Order of two Bloch levels at Γ in a base-centred orthorhombic lattice with space group Cmce

A particle in the infinite continuum has H = −∇² + V, with

V = 2 C₁ + 2 C₂ + C₃
C₁ = cos x cos y cos z
C₂ = sin 2y sin z
C₃ = cos 2z

The coordinates are the phases bᵢ·r of the conventional cell's reciprocal basis, so ∇² = ∂x² + 0.75∂y² + 1.25∂z², with energies in units of ħ²b₁²/2m. Reciprocal vectors G = (h, j, l) have integer entries with h + j even, and |G|² = h² + 0.75j² + 1.25l².

At Bloch vector k = (0, 0, 0), sector A is even under (x, y, z) → (−x, y, z) and (x + π, y, −z + π), and odd under (x + π, −y, z + π). Sector B is even under (−x, y, z) and (x, −y, −z), and odd under (x + π, −y, z + π). Bound their lowest levels, E_A and E_B, and Δ = E_B − E_A.

Bounds are rounded outwards (lower ones down, upper ones up). Percentages, and bounds on Δ for this V, come from the printed numbers.

Term by term V ≥ −(2×1 + 2×1 + 1×1) = −5, and subdividing the cell proves V ≥ v = −3.18.

Sector A has symmetrized waves of kinetic energy 1.25, 3, 3, …, of which eight are needed.

function | kinetic energy t | mean square
f₁ = sin z | 1.25 | 1/2
f₂ = cos x sin y cos z | 3 | 1/8
f₃ = sin 2y | 3 | 1/2
f₄ = cos x cos y sin 2z | 6.75 | 1/8
f₅ = sin 2y cos 2z | 8 | 1/4
f₆ = cos x sin 3y cos z | 9 | 1/8
f₇ = sin 3z | 11.25 | 1/2
f₈ = cos 4y sin z | 13.25 | 1/4

C₁f₁ = (1/2) f₄
C₂f₁ = (1/2) f₃ − (1/2) f₅
C₃f₁ = −(1/2) f₁ + (1/2) f₇
Vf₁ = −0.5 f₁ + f₃ + f₄ − f₅ + 0.5 f₇
C₁f₃ = (1/2) f₂ + (1/2) f₆
C₂f₃ = (1/2) f₁ − (1/2) f₈
C₃f₃ = f₅
Vf₃ = f₁ + f₂ + f₅ + f₆ − f₈

So f₁ has energy θ = 1.25 − 0.5 = 0.75, and squared couplings (after normalization) w₃ = 1² = 1, w₄ = 1²/4 = 0.25, w₅ = 1²/2 = 0.5 and w₇ = 0.5² = 0.25. Orthogonal to f₁ and f₃, H ≥ t + v ≥ 3 − 3.18 = −0.18. So E = −0.33 is a lower bound if the Schur complement of H − E on f₁ and f₃ is nonnegative. Each other function lowers that by at most the product of its couplings over t + v − E, which leaves 1/2 × [[a, b], [b, c]], with
a = 1.08 − 0.25/3.9 − 0.5/5.15 − 0.25/8.4 ≥ 0.889
c = 3.33 − 0.25/0.15 − 0.5/5.15 − 0.25/6.15 − 0.5/10.4 ≥ 1.477
|b| = |1 + 0.5/5.15| ≤ 1.098
As a > 0 and ac ≥ b², E_A ≥ −0.33. From above, f₁ + u f₃ has energy (0.75 + 2 u + 3 u²)/(1 + u²), and u = −0.38 gives E_A ≤ 0.37.

Sector B starts at t = 1.25, 1.75, 3, …, of which ten are needed.

function | t | mean square
g₁ = cos z | 1.25 | 1/2
g₂ = cos x cos y | 1.75 | 1/4
g₃ = cos x sin y sin z | 3 | 1/8
g₄ = cos 2y cos z | 4.25 | 1/4
g₅ = cos 2x cos z | 5.25 | 1/4
g₆ = cos x cos y cos 2z | 6.75 | 1/8
g₇ = sin 2y sin 2z | 8 | 1/4
g₈ = cos 2x cos 2y cos z | 8.25 | 1/8
g₉ = cos x sin 3y sin z | 9 | 1/8
g₁₀ = cos 3z | 11.25 | 1/2

C₁g₁ = (1/2) g₂ + (1/2) g₆
C₂g₁ = (1/2) g₇
C₃g₁ = (1/2) g₁ + (1/2) g₁₀
Vg₁ = 0.5 g₁ + g₂ + g₆ + g₇ + 0.5 g₁₀
C₁g₂ = (1/4) g₁ + (1/4) g₄ + (1/4) g₅ + (1/4) g₈
C₂g₂ = (1/2) g₃ + (1/2) g₉
C₃g₂ = g₆
Vg₂ = 0.5 g₁ + g₃ + 0.5 g₄ + 0.5 g₅ + g₆ + 0.5 g₈ + g₉

Here θ = 1.25 + 0.5 = 1.75, and w₂ = 1²/2 = 0.5, w₆ = 1²/4 = 0.25, w₇ = 1²/2 = 0.5 and w₁₀ = 0.5² = 0.25. Keeping g₁ and g₂, with E = −0.5 below 3 − 3.18:
a = 2.25 − 0.25/4.07 − 0.5/5.32 − 0.25/8.57 ≥ 2.065
c = 1.125 − 0.25/0.32 − 0.125/1.57 − 0.125/2.57 − 0.25/4.07 − 0.0625/5.57 − 0.25/6.32 ≥ 0.103
|b| = |0.5 − 0.25/4.07| ≤ 0.439
As a > 0 and ac ≥ b², E_B ≥ −0.5. From above, g₁ + u g₂ has energy (1.75 + u + 0.875 u²)/(1 + 0.5 u²), and u = −1.4 gives E_B ≤ 1.05.

So far −0.87 ≤ Δ ≤ 1.38, which leaves the order open. Now let P project on a sector's n functions of least kinetic energy, listed above or not. Ritz's upper bound ignores the rest. Schur's lower bound keeps the couplings to them, but lowers V to −3.18 among them. Aronszajn's lowers W = V + 3.18 ≥ 0 to WP(PWP)⁻¹PW, and also bounds the second level, which Temple's inequality needs.

sector | n | Ritz (upper) | Schur | Aronszajn | Temple | (upper − best lower)/splitting | time
A | 1 | 0.75 | −0.88 | −0.59 | no bound | 274% | 7 ms
A | 3 | 0.36 | 0.07 | 0.11 | −1.56 | 51% | 16 ms
A | 7 | 0.33 | 0.11 | 0.13 | −0.12 | 41% | 12 ms
A | 16 | 0.192 | 0.179 | 0.179 | 0.143 | 2.7% | 11 ms
A | 36 | 0.181581 | 0.181510 | 0.181511 | 0.180919 | 0.014% | 13 ms
A | 80 | 0.18151791 | 0.18151727 | 0.18151728 | 0.18150802 | 0.00013% | 37 ms
B | 1 | 1.75 | −1.59 | −1.46 | no bound | 656% | 7 ms
B | 3 | 0.88 | 0.34 | 0.44 | −2.61 | 90% | 14 ms
B | 7 | 0.79 | 0.61 | 0.63 | −0.07 | 33% | 12 ms
B | 16 | 0.6728 | 0.6702 | 0.6703 | 0.6426 | 0.51% | 15 ms
B | 36 | 0.67078 | 0.67063 | 0.67064 | 0.66800 | 0.029% | 35 ms
B | 80 | 0.67065421 | 0.67065373 | 0.67065373 | 0.67063696 | 9.8×10⁻⁵% | 59 ms

Hence 0.48913582 ≤ Δ ≤ 0.48913693, and A is lower. Among all the levels at this k (uncertified), E_A is band 2 and E_B is band 3.

First-order perturbation theory gives Δ = 1. Second order gives 0.75 − 1/1.75 − 0.25/5.5 − 0.5/6.75 − 0.25/10 ≈ 0.034 for A, which is provably too low, by about 30% of |Δ|. For B it gives 1.75 − 0.5/0.5 − 0.25/5.5 − 0.5/6.75 − 0.25/10 ≈ 0.605, which is provably too low, by about 13% of |Δ|.

By Hellmann–Feynman, ⟨C⟩ is a level's slope in that term's amplitude. The means in the converged states are uncertified, and the last column is proved.

term | mean in f₁ | in state A | in g₁ | in state B | Δ without the term
C₁ | 0 | −0.04 | 0 | −0.34 | [0.863, 0.864]
C₂ | 0 | −0.44 | 0 | −0.29 | [0.269, 0.270]
C₃ | −1/2 | −0.52 | 1/2 | −0.02 | [−0.148, −0.147]

Removing C₃ reverses the order.